Freezing one spin at a time: a lower bound for an acyclic C₁₂H₁₄ dication in the Hubbard model

The neutral parent is C₁₂H₁₄, with the SMILES C=CC=C(C=C)C=C(C=C)C=C. Its 12 carbons, numbered in that order, have one π orbital each, and the 11 bonds are 1–2–3–4–5–6, 7–8–9–10, 11–12, 4–7 and 8–11. The Hamiltonian is H = −t Σ hᵢⱼ + U Σ nᵢ↑nᵢ↓, where hᵢⱼ = Σσ (c†ᵢσ cⱼσ + h.c.) hops along a bond. Here t = 1 and U = 2, so energies are in units of t.

We bound E₀, the lowest energy of this finite lattice model with 10 π electrons, from below using only 12×12 matrices.

Bounds are rounded outwards (lower ones down, upper ones up), unless marked “about”. Gaps and percentages come from the printed numbers.

The Hückel levels are ±2.147, ±1.768, ±1.278, ±1, ±0.745 and ±0.277, so 10 free electrons close a shell below a gap of 0.468. Minimizing the one-body part and the interaction separately gives about −13.88. From above, the best determinant found, which breaks spin symmetry with |n↑ − n↓| up to 0.36, gives −9.653 and a Lanczos vector of spin 0 over 627,264 determinants gives E₀ ≤ −10.479, a correlation energy of 0.826.

Every multiplet has a state with five electrons of each spin. Write H = H↑ + H↓, where H↑ has the up spins' one-body terms and half of the interaction. The down electrons don't move in H↑ (a Falicov–Kimball model), so its minimum is found by freezing them on five atoms, raising those by 1, and filling the lowest five levels. H↓ has the same minimum. There are 792 patterns, in 484 symmetry classes, and all were bounded in interval arithmetic in 0.04 s. These are the lowest eight and the highest two. A bond is cut if just one of its ends holds a frozen electron.

frozen on | equivalent patterns | bonds cut | moving electrons there | energy ≥
{1, 3, 6, 10, 12} | 1 | 6 | 0.99 | −5.5833
{1, 3, 7, 10, 12} | 1 | 7 | 1.02 | −5.5653
{1, 3, 8, 10, 12} | 1 | 8 | 1.07 | −5.5551
{1, 3, 6, 8, 10} | 2 | 8 | 1.06 | −5.5398
{1, 3, 4, 6, 10} | 2 | 6 | 1.06 | −5.5220
{1, 7, 8, 10, 12} | 1 | 6 | 1.05 | −5.5182
{1, 3, 4, 10, 12} | 1 | 6 | 1.09 | −5.5156
{1, 6, 8, 10, 12} | 1 | 7 | 1.05 | −5.5148
{4, 5, 6, 9, 10} | 2 | 3 | not unique | −4.9626
{8, 9, 10, 11, 12} | 1 | 1 | not unique | −4.9521

With {1, 3, 6, 10, 12} frozen, the filled levels are −2.053, −1.561, −0.937, −0.618 and −0.414, and the next is 0.332. Before rounding, the filled levels add up to the table's first energy, so E₀ ≥ 2×(−5.5833) = −11.1666. That closes 80% of the distance from −13.88 to the upper bound and leaves 83% of the correlation energy.

Nothing yet makes the frozen and the moving electrons share one density, as the two spins do at Sᶻ = 0 in any multiplet. Adding Σ wᵢ(nᵢ↑ − nᵢ↓) to H↑ and subtracting it from H↓ leaves H unchanged, and keeps the halves mirror images. A moving electron now pays wᵢ and a frozen one −wᵢ. The table gives mean densities per spin and atom for the pattern above, each rounded on its own, and tuned values of w, with w₁ = 0.

equivalent atoms | frozen | moving | trial state | w
1 | 1 | 0.17 | 0.35 | 0
2 | 0 | 0.65 | 0.43 | 0.14
3 | 1 | 0.21 | 0.34 | 0.05
4 | 0 | 0.47 | 0.42 | 0.12
5 | 0 | 0.63 | 0.47 | 0.14
6 | 1 | 0.20 | 0.45 | 0.08
7 | 0 | 0.55 | 0.40 | 0.06
8 | 0 | 0.44 | 0.39 | 0.11
9, 11 | 0 | 0.64 | 0.45 | 0.13
10, 12 | 1 | 0.20 | 0.41 | 0.06

lowest patterns now | bonds cut | filled levels' sum ≥ | Σw over the pattern | energy ≥
{1, 2, 4, 6, 8} | 8 | −4.8909 | 0.45 | −5.3409
{3, 5, 8, 10, 12} | 9 | −4.9203 | 0.42 | −5.3403
{3, 4, 6, 8, 10} | 8 | −4.9184 | 0.42 | −5.3384
{1, 3, 4, 6, 8} | 8 | −4.9771 | 0.36 | −5.3371
{3, 5, 7, 8, 10} | 8 | −4.9170 | 0.42 | −5.3370
{1, 2, 4, 6, 9} | 7 | −4.8640 | 0.47 | −5.3340

So E₀ ≥ 2×(−5.3409) = −10.6818, and the gap shrinks by 71%, to 25% of the correlation energy. For other U and electron numbers N the same steps give:

U | N | a lowest pattern at w = 0 | bonds cut | E₀ ≥ | with tuned w | E₀ ≤ (determinant)
−4 | 10 | {2, 5, 7, 9, 11} | 10 | −27.102 | −26.780 | −24.801
0.5 | 10 | {1, 3, 8, 10, 12} | 8 | −13.052 | −12.886 | −12.810
4 | 10 | {1, 3, 6, 10, 12} | 6 | −9.679 | −8.969 | −6.736
8 | 10 | {1, 2, 6, 10, 12} | 4 | −8.309 | −7.471 | −4.706
16 | 10 | {1, 2, 6, 10, 12} | 4 | −7.607 | −6.767 | −4.034
2 | 8 | {1, 6, 7, 10} | 5 | −11.139 | −10.632 | −9.692
2 | 12 | {1, 3, 5, 7, 9, 11} | 11 | −10.002 | −10.002 | −8.572